Sturmian bounds for H₇⁶⁺ as an uneven chain

Nuclei 1–7, each of charge 1, are fixed on the z axis at 0, 2.25, 3.75, 5.25, 6.75, 8.25 and 10.5. An electron in ℝ³, at distances r₁, …, r₇ from them, has H = −½Δ − 1/r₁ − … − 1/r₇ in atomic units. We enclose its ground energy E.

Bounds are rounded outwards (lower ones down, upper ones up), and the ratios Mv/v up for E's lower bound and down for its upper one. Gaps and percentages of −E come from the printed bounds.

The point group D∞h makes the sites within {1,7}, {2,6} and {3,5} equivalent. The table gives the distances Rᵢⱼ, the potential of the other charges Zⱼ, and ⟨H⟩ (rounded up) in each nucleus's own 1s orbital. Distances, overlaps and matrices are shown rounded, but used unrounded.
site | to 1 | to 2 | to 3 | to 4 | to 5 | to 6 | to 7 | Σ Zⱼ/Rᵢⱼ | 1s energy
1 | 0 | 2.25 | 3.75 | 5.25 | 6.75 | 8.25 | 10.5 | 1.27 | −1.74
2 | 2.25 | 0 | 1.5 | 3 | 4.5 | 6 | 8.25 | 1.95 | −2.35
3 | 3.75 | 1.5 | 0 | 1.5 | 3 | 4.5 | 6.75 | 2.30 | −2.63
4 | 5.25 | 3 | 1.5 | 0 | 1.5 | 3 | 5.25 | 2.38 | −2.70
Site 4 gives E ≤ −2.70, and merging all 7 units of charge gives E ≥ −24.5.

In the inner product of −½Δ + k²/2, k/rᵢ = Σₙ Pᵢₙ/n, where Pᵢₙ projects on the n² Sturmians of shell n about site i (hydrogen orbitals, all with exponent k). So H ≥ −k²/2 exactly when K = Σ ZᵢPᵢₙ/n is at most k (Birman–Schwinger). Past shell N, replacing 1/n by 1/(N+1) raises K and gives a lower bound on E, while replacing it by 0 gives an upper bound. As Σₙ Pᵢₙ = 1, either leaves a finite matrix.

For N = 1, K ≤ 3.5 + ½Σ ZᵢPᵢ₁, and that sum's nonzero eigenvalues are those of Mᵢⱼ = S(Rᵢⱼ)Zⱼ, with the overlap S(R) = (1+kR)e^(−kR). For a positive v, the top one lies between the least and greatest (Mv)ᵢ/vᵢ (Collatz–Wielandt). At k = 4.1, S(1.5) = 0.015, S(2.25) = 0.0010 and the rest are under 0.0005. Here are M, with its columns summed over equivalent sites, and a v:
M | 1,7 | 2,6 | 3,5 | 4 | v | Mv/v
1 | 1.000 | 0.001 | <0.001 | <0.001 | 1 | 1.002
2 | 0.001 | 1.000 | 0.015 | <0.001 | 1 | 1.017
3 | <0.001 | 0.015 | 1.000 | 0.015 | 1 | 1.031
4 | <0.001 | <0.001 | 0.031 | 1 | 1 | 1.031
So K ≤ 3.5 + 1.031/2 ≤ 4.1, and E ≥ −8.405.
For the upper bound, K ≥ Σ ZᵢPᵢ₁. At k = 1.58, S(1.5) = 0.315, S(2.25) = 0.130, S(3) = 0.050, S(3.75) = 0.019, S(4.5) = 0.0066, S(5.25) = 0.0023, S(6) = 0.00080 and the rest are under 0.0005. Here are M, with its columns summed over equivalent sites, and a v:
M | 1,7 | 2,6 | 3,5 | 4 | v | Mv/v
1 | 1.000 | 0.130 | 0.019 | 0.002 | 1 | 1.649
2 | 0.130 | 1.001 | 0.322 | 0.050 | 4 | 1.603
3 | 0.019 | 0.322 | 1.050 | 0.315 | 6 | 1.635
4 | 0.005 | 0.100 | 0.630 | 1 | 7 | 1.598
So K reaches 1.598 ≥ 1.58, and E ≤ −1.2482.

More shells, with k tuned, give these bounds in interval arithmetic. Only functions invariant under D∞h are needed, as the ground state is positive.
N | functions | tail 7/(N+1) | lower | upper | gap/(−E) | time
1 | 4 | 7/2 | −8.06 | −1.28 | 232% | 20 ms
2 | 11 | 7/3 | −4.76 | −1.69 | 105% | 20 ms
3 | 22 | 7/4 | −3.73 | −2.07 | 57% | 20 ms
4 | 36 | 7/5 | −3.33 | −2.31 | 35% | 20 ms
6 | 75 | 1 | −3.05 | −2.62 | 15% | 30 ms
8 | 128 | 7/9 | −2.97 | −2.80 | 5.8% | 40 ms
12 | 276 | 7/13 | −2.939 | −2.910 | 0.99% | 70 ms
16 | 480 | 7/17 | −2.9340 | −2.9239 | 0.35% | 0.2 s
20 | 740 | 1/3 | −2.9324 | −2.9273 | 0.17% | 0.5 s
From N = 12 to 20 the gap falls like N^−3.4. The upper bound passes site 4's −2.70 by N = 8. An uncertified Ritz calculation in 301 Gaussians gives −2.9305.

A cut only misprices the weight beyond it. Here, uncertified, are the N = 20 trial state's weights ⟨Pᵢₙ⟩ in percent, the Gaussians' ⟨1/rᵢ⟩ = −∂E/∂Zᵢ, and the same derivative of the N = 2 lower bound.
site | n=1 | 2 | 3 | 4 | 5 | 6 | 7 | 8 | 9 | 10 | n>10 | ⟨1/rᵢ⟩ | at N=2
1 | <0.1 | 0.1 | 0.8 | 3.0 | 7.5 | 13.1 | 17.2 | 17.4 | 13.8 | 9.2 | 17.9 | 0.201 | 0.924
2 | 3.5 | 8.0 | 15.5 | 19.7 | 18.3 | 14.3 | 9.0 | 4.5 | 2.4 | 1.3 | 3.5 | 0.399 | 1.07
3 | 23.6 | 22.9 | 22.8 | 14.8 | 8.2 | 3.3 | 1.8 | 0.8 | 0.5 | 0.3 | 1.0 | 0.750 | 1.45
4 | 42.6 | 29.6 | 18.2 | 5.3 | 3.0 | <0.1 | 0.6 | 0.1 | 0.1 | 0.1 | 0.4 | 1.00 | 1.66
So ⟨−½Δ⟩ ≈ −2.931 + 2×0.201 + 2×0.399 + 2×0.750 + 1.00 ≈ 0.77. Cutting only some sites from 20 shells to 2 drops the lower bound from −2.933 to −3.659 for {1,7} (25% of −E), −3.330 for {2,6} (14%), −3.080 for {3,5} (5.0%) and −2.956 for {4} (0.79%).

Multiplying every length by t, at N = 20, with the nuclear repulsion U ≥ 6.714/t:
t | E | gap/(−E) | E + U at least
0.25 | [−7.6237, −7.6222] | 0.020% | 19.2
0.5 | [−4.8215, −4.8191] | 0.050% | 8.60
0.75 | [−3.6173, −3.6136] | 0.10% | 5.33
1 | [−2.9324, −2.9273] | 0.17% | 3.78
1.25 | [−2.4866, −2.4797] | 0.28% | 2.88
1.5 | [−2.1724, −2.1632] | 0.43% | 2.30
2 | [−1.760, −1.743] | 0.98% | 1.59
E rises with t (Lieb–Simon), so each row's lower bound holds out to the next, starting from −24.5 at t = 0. That keeps E + U above hydrogen's −0.5 for all t ≤ 2.